Building the Kantorovich potential of four electrons on 9 sites of a face-centred cubic lattice

A finite lattice model has four electrons, at most one per site. With coordinates in units of 1/√2, the sites are A (2,1,0), B (2,0,1), C (1,1,1), D (0,2,1), E (2,2,1), F (1,0,2), G (0,1,2), H (1,2,2), J (0,0,3). The softened Coulomb pair energy 500/√(r² + 9) is rounded to w = 158, 151, 144, 139, 129, 125 at squared distances r² = 1, 2, 3, 4, 6, 7. The mean occupations are ρ = A 0.3, B 0.3, C 0.5, D 0.5, E 0.3, F 0.4, G 0.9, H 0.4, J 0.4. A plan is a mixture of configurations (lists of occupied sites) with these means, and V is the least mean repulsion of any plan. No quantum state with these occupations has less.

The pair energies are
    B   C   D   E   F   G   H   J
A 158 158 144 158 144 139 144 125
B     158 139 151 158 144 144 139
C         158 158 158 158 158 144
D             151 144 158 158 139
E                 144 144 158 129
F                     158 151 158
G                         158 158
H                             144

Given any potential u on the sites, call a configuration's repulsion minus its sum of u its net energy. If c is the lowest of the 126 net energies, averaging gives V ≥ c + Σ u_i ρ_i. Start from the Hartree potential Σ_{j≠i} w_ij ρ_j, rounded: u = A 536, B 547, C 547, D 528, E 549, F 551, G 476, H 552, J 522. The lowest is BEHJ, with c = 865 − 547 − 549 − 552 − 522 = −1305, so V ≥ −1305 + 2105.5 = 800.5.

If every lowest configuration has at most k electrons in a set S, but ρ(S) > k, raising u on S by δ gains δ(ρ(S) − k), until a fuller configuration ties. Each step scans many sets for an S with a large gain. It lists the configurations that are lowest, then one that ties with them soonest and its present net energy.
1. S = G has ρ = 0.9 but gets none from BEHJ. AEGJ has 1 there, at 853 − 536 − 549 − 476 − 522 = −1230, so δ = 75. Now u = (536, 547, 547, 528, 549, 551, 551, 552, 522), c = −1305, V ≥ 868.
2. S = CDG has ρ = 1.9 but gets at most 1 from AEGJ, BEHJ. BDEG has 2 there, at 887 − 547 − 528 − 549 − 551 = −1288, so δ = 17. Now u = (536, 547, 564, 545, 549, 551, 568, 552, 522), c = −1322, V ≥ 883.3.
3. S = CDFGHJ has ρ = 3.1 but gets 2 from AEGJ, BDEG. DEFG has 3 there, at 899 − 545 − 549 − 551 − 568 = −1314, so δ = 8. Now u = (536, 547, 572, 553, 549, 559, 576, 560, 530), c = −1338, V ≥ 892.1.
4. S = CDHJ has ρ = 1.8 but gets 1 from AEGJ, BDEG, DEFG. CEGJ has 2 there, at 891 − 572 − 549 − 576 − 530 = −1336, so δ = 2. Now u = (536, 547, 574, 555, 549, 559, 576, 562, 532), c = −1340, V ≥ 893.7.
5. S = CDFHJ has ρ = 2.2 but gets at most 2 from AEGJ, BDEG, CEGJ, DEFG. BDHJ has 3 there, at 863 − 547 − 555 − 562 − 532 = −1333, so δ = 7. Now u = (536, 547, 581, 562, 549, 566, 576, 569, 539), c = −1354, V ≥ 895.1.
6. S = ACDGH has ρ = 2.6 but gets 2 from BDHJ, CEGJ, DEFG. ADFG has 3 there, at 887 − 536 − 562 − 566 − 576 = −1353, so δ = 1. Now u = (537, 547, 582, 563, 549, 566, 577, 570, 539), c = −1356, V ≥ 895.7.
7. S = CDFGHJ has ρ = 3.1 but gets 3 from ADFG, AFGH, BCGH, BDGH, BDHJ, CEGJ, DEFG. CDFG has 4 there, at 934 − 582 − 563 − 566 − 577 = −1354, so δ = 2. Now u = (537, 547, 584, 565, 549, 568, 579, 572, 541), c = −1362, V ≥ 895.9.

The lowest configurations can now be mixed into ρ, and such a plan attains the bound:
probability | configuration | repulsion | sum of u
0.3 | ADFG | 144 + 144 + 139 + 144 + 158 + 158 = 887 | 2249
0.3 | CEGJ | 158 + 158 + 144 + 144 + 129 + 158 = 891 | 2253
0.1 | BCGH | 158 + 144 + 144 + 158 + 158 + 158 = 920 | 2282
0.1 | BDGH | 139 + 144 + 144 + 158 + 158 + 158 = 901 | 2263
0.1 | BDHJ | 139 + 144 + 139 + 158 + 139 + 144 = 863 | 2225
0.1 | CFGH | 158 + 158 + 158 + 158 + 151 + 158 = 941 | 2303
Hence V = 0.3·887 + 0.3·891 + 0.1·920 + 0.1·901 + 0.1·863 + 0.1·941 = 895.9, which is 156.84 below the mean field, Σ_{i<j} w_ij ρ_i ρ_j = 1052.74. Relative to that 156.84, the gap was 61% initially, 8.0% after step 2, 1.4% after step 4 and 0.13% after step 6.